From D towards DQG, one inequality at a time: nitrosyl fluoride (FNO), (6e, 6o)

The model geometry is Cs, with these bond lengths in Å: N–F 1.45; N–O 1.14. Angle: O–N–F 111°. H is the Coulomb Hamiltonian of 6 electrons in the 6 natural orbitals of a ¹A′ CASSCF/cc-pVDZ solution, with 9 inner orbitals (8 a′, 1 a″) kept full. This finite model is defined by its integrals in double precision, and its lower bounds say nothing about the continuum.

Orbitals (Cs labels; main atomic weights):
1 (a′): σ(N–O); O 2p 55%, N 2p 39%
2 (a′): σ(N–F); F 2p 65%, N 2p 33%
3 (a″): π(N–O); O 2p 58%, N 2p 40%
4 (a″): π*(N–O); N 2p 56%, O 2p 41%
5 (a′): σ*(N–F); N 2p 48%, F 2p 28%
6 (a′): σ*(N–O); N 2p 37%, O 2p 28%

The determinant Φ with occupations |222000⟩ lies at −228.6311 hartree. E is H's lowest singlet eigenvalue, in millihartree (mEh) from there, and −E will be called the correlation energy. Starting from the D lower bound, how much does each short violated inequality of type Q or G buy?

Energy bounds are rounded outwards (lower ones down, upper ones up). The gaps and percentages that follow come from the printed numbers.

⟨H⟩ is linear in the one- and two-electron density matrices (the moments), so its minimum under conditions that every state obeys is a lower bound, here certified in interval arithmetic. The minimizing moments are called the optimum. With annihilators a, occupations n = a†a and their total N, ⟨B†B⟩ ≥ 0 for any linear combination B of monomials aa (D), a†a† (Q) or a†a (G). The moments are spin-invariant, and obey the sum rules ⟨X(N − 6)⟩ = ⟨XS_z⟩ = 0 for X = 1 or a†a.

Full CI (95 ¹A′ functions) gives a state Ψ with the leading weights |222000⟩ 0.927, |220200⟩ 0.029, |202020⟩ 0.025, |121101⟩ 0.011, |022002⟩ 0.0037, |211110⟩ 0.00078 and occupations 1.978, 1.946, 1.927, 0.073, 0.054, 0.021. Ψ proves E ≤ −128.77 and is numerically exact, so a lower bound's gap to that is its own slack. D gives E ≥ −2552.4, a gap of 1882% of the correlation energy, and DQG gives E ≥ −133.62 (3.8%, in 0.1 s). Each step below finds a few monomials that expose a violation in the last optimum, imposes the condition on all their combinations (a small block of its matrix), and minimizes again. Progress is given as a share of the way from D to DQG. Moments are uncertified, and those of the D optimum include the occupations 2.905, 2.752, 0.000, 0.000, 0.258, 0.084.

Step 1. The optimum violates G on orbitals 1 [σ(N–O)] and 2 [σ(N–F)]. For B = a†₁↑a₂↓, B†B = (1−n₁↑)n₂↓ = n₂↓ − n₁↑n₂↓ has the mean 0.010 in Ψ, but −2.610 in that optimum. Then E ≥ −1717.1, up by 835.3, and 35% of the way.

Step 2. The optimum violates Q on orbital 2 [σ(N–F)]. For B = a†₂↑a†₂↓, B†B = (1−n₂↑)(1−n₂↓) = 1 − n₂↑ − n₂↓ + n₂↑n₂↓ has the mean 0.026 in Ψ, but −1.798 in that optimum. Then E ≥ −1142.4, up by 574.7, and 58% of the way.

Step 3. The optimum violates G on orbitals 1 [σ(N–O)] and 2 [σ(N–F)]. Take B₁ = a†₂↓a₁↓ and B₂ = a†₁↑a₂↑.
rounded mean of | Ψ | after step 2
B₁†B₁ = n₁↓(1−n₂↓) = n₁↓ − n₁↓n₂↓ | 0.026 | 0.063
B₂†B₂ = (1−n₁↑)n₂↑ = n₂↑ − n₁↑n₂↑ | 0.011 | −0.206
B₁†B₂ = a†₁↓a₂↓a†₁↑a₂↑ = a†₁↑a†₁↓a₂↓a₂↑ | 0.001 | −0.846
The last column's −0.206 for B₂ is already impossible, and the cross term makes it worse. For B = B₁ + B₂, ⟨B†B⟩ = 0.063 − 0.206 − 2×0.846 = −1.835, against 0.039 in Ψ. Then E ≥ −1127.2, up by 15.2, and 59% of the way.

Step 4. The optimum violates G on orbitals 1 [σ(N–O)] and 5 [σ*(N–F)]. For B = a†₁↑a₅↓, B†B = (1−n₁↑)n₅↓ = n₅↓ − n₁↑n₅↓ has the mean 0.001 in Ψ, but −0.577 in that optimum. Then E ≥ −1048.1, up by 79.1, and 62% of the way.

Step 5. The optimum violates G on orbitals 1 [σ(N–O)] and 3 [π(N–O)]. Take B₁ = a†₃↓a₁↓ and B₂ = a†₁↑a₃↑.
rounded mean of | Ψ | after step 4
B₁†B₁ = n₁↓(1−n₃↓) = n₁↓ − n₁↓n₃↓ | 0.034 | 0.052
B₂†B₂ = (1−n₁↑)n₃↑ = n₃↑ − n₁↑n₃↑ | 0.009 | −0.186
B₁†B₂ = a†₁↓a₃↓a†₁↑a₃↑ = a†₁↑a†₁↓a₃↓a₃↑ | 0.003 | −1.195
The last column's −0.186 for B₂ is already impossible, and the cross term makes it worse. For B = B₁ + B₂, ⟨B†B⟩ = 0.052 − 0.186 − 2×1.195 = −2.524, against 0.049 in Ψ. Then E ≥ −1014.2, up by 33.9, and 64% of the way.

Step 6. The optimum violates G on orbitals 1 [σ(N–O)] and 3 [π(N–O)]. For B = a†₁↑a₃↓, B†B = (1−n₁↑)n₃↓ = n₃↓ − n₁↑n₃↓ has the mean 0.006 in Ψ, but −0.407 in that optimum. Then E ≥ −1007.1, up by 7.1, and 64% of the way.

Step 7. The optimum violates G on orbitals 1 [σ(N–O)] and 2 [σ(N–F)]. Take B₁ = a†₁↑a₂↓ and B₂ = a†₁↑a₁↓.
rounded mean of | Ψ | after step 6
B₁†B₁ = (1−n₁↑)n₂↓ = n₂↓ − n₁↑n₂↓ | 0.010 | 0.000
B₂†B₂ = (1−n₁↑)n₁↓ = n₁↓ − n₁↑n₁↓ | 0.006 | −0.035
B₁†B₂ = (1 − n₁↑)a†₂↓a₁↓ | 0.000 | 0.513
The last column's −0.035 for B₂ is already impossible, and the cross term makes it worse. For B = B₁ − B₂, ⟨B†B⟩ = 0.000 − 0.035 − 2×0.513 = −1.061, against 0.016 in Ψ. Then E ≥ −1003.1, up by 4.0, and 64% of the way.

Step 8. The optimum violates Q on orbitals 2 [σ(N–F)] and 5 [σ*(N–F)]. Take B₁ = a†₂↑a†₂↓ and B₂ = a†₂↑a†₅↓.
rounded mean of | Ψ | after step 7
B₁†B₁ = (1−n₂↑)(1−n₂↓) = 1 − n₂↑ − n₂↓ + n₂↑n₂↓ | 0.026 | 0.000
B₂†B₂ = (1−n₂↑)(1−n₅↓) = 1 − n₂↑ − n₅↓ + n₂↑n₅↓ | 0.001 | −0.123
B₁†B₂ = −(1 − n₂↑)a†₅↓a₂↓ | 0.000 | −0.393
The last column's −0.123 for B₂ is already impossible, and the cross term makes it worse. For B = B₁ + B₂, ⟨B†B⟩ = 0.000 − 0.123 − 2×0.393 = −0.909, against 0.027 in Ψ. Then E ≥ −892.9, up by 110.2, and 69% of the way.

Step 9. The optimum violates G on orbitals 1 [σ(N–O)], 2 [σ(N–F)] and 3 [π(N–O)]. Take B₁ = a†₃↑a₂↓ and B₂ = a†₁↑a₃↓.
rounded mean of | Ψ | after step 8
B₁†B₁ = n₂↓(1−n₃↑) = n₂↓ − n₂↓n₃↑ | 0.035 | 0.105
B₂†B₂ = (1−n₁↑)n₃↓ = n₃↓ − n₁↑n₃↓ | 0.006 | 0.000
B₁†B₂ = a†₂↓a₃↑a†₁↑a₃↓ = −a†₁↑a†₂↓a₃↓a₃↑ | 0.000 | 0.555
In the last column B₂ has a mean square of about zero, which by Cauchy–Schwarz leaves no room for such a cross term. For B = B₁ − B₂, ⟨B†B⟩ = 0.105 + 0.000 − 2×0.555 = −1.005, against 0.041 in Ψ. Then E ≥ −889.1, up by 3.8, and 69% of the way.

Step 10. The optimum violates Q on orbitals 2 [σ(N–F)] and 3 [π(N–O)]. Take B₁ = a†₃↑a†₃↓ and B₂ = a†₂↑a†₂↓.
rounded mean of | Ψ | after step 9
B₁†B₁ = (1−n₃↑)(1−n₃↓) = 1 − n₃↑ − n₃↓ + n₃↑n₃↓ | 0.030 | 0.161
B₂†B₂ = (1−n₂↑)(1−n₂↓) = 1 − n₂↑ − n₂↓ + n₂↑n₂↓ | 0.026 | 0.016
B₁†B₂ = a₃↓a₃↑a†₂↑a†₂↓ = a†₂↑a†₂↓a₃↓a₃↑ | 0.001 | −0.644
In the last column the cross term's size exceeds the Cauchy–Schwarz limit √(0.161×0.016) = 0.051. For B = B₁ + B₂, ⟨B†B⟩ = 0.161 + 0.016 − 2×0.644 = −1.111, against 0.058 in Ψ. Then E ≥ −887.9, up by 1.2, and 69% of the way.

Some later steps, taken in the same way:
step | type | the block's lowest eigenvalue | E ≥ | of the way | gap over −E
15 | G | −0.22 | −725.6 | 76% | 463%
20 | G | −0.18 | −638.1 | 79% | 396%
30 | G | −0.095 | −516.3 | 84% | 301%
40 | Q | −0.040 | −461.1 | 86% | 258%

At step 10, withdrawing the block of step 1, 2, 3, 4, 5, 6, 7, 8, 9 or 10 would cost under 0.1, under 0.1, 11.6, 12.8, 74.0, under 0.1, 0.5, 110.6, 3.6 or 1.2 mEh. After step 40, the whole matrices still have an eigenvalue of −0.17 in Q and −0.80 in G.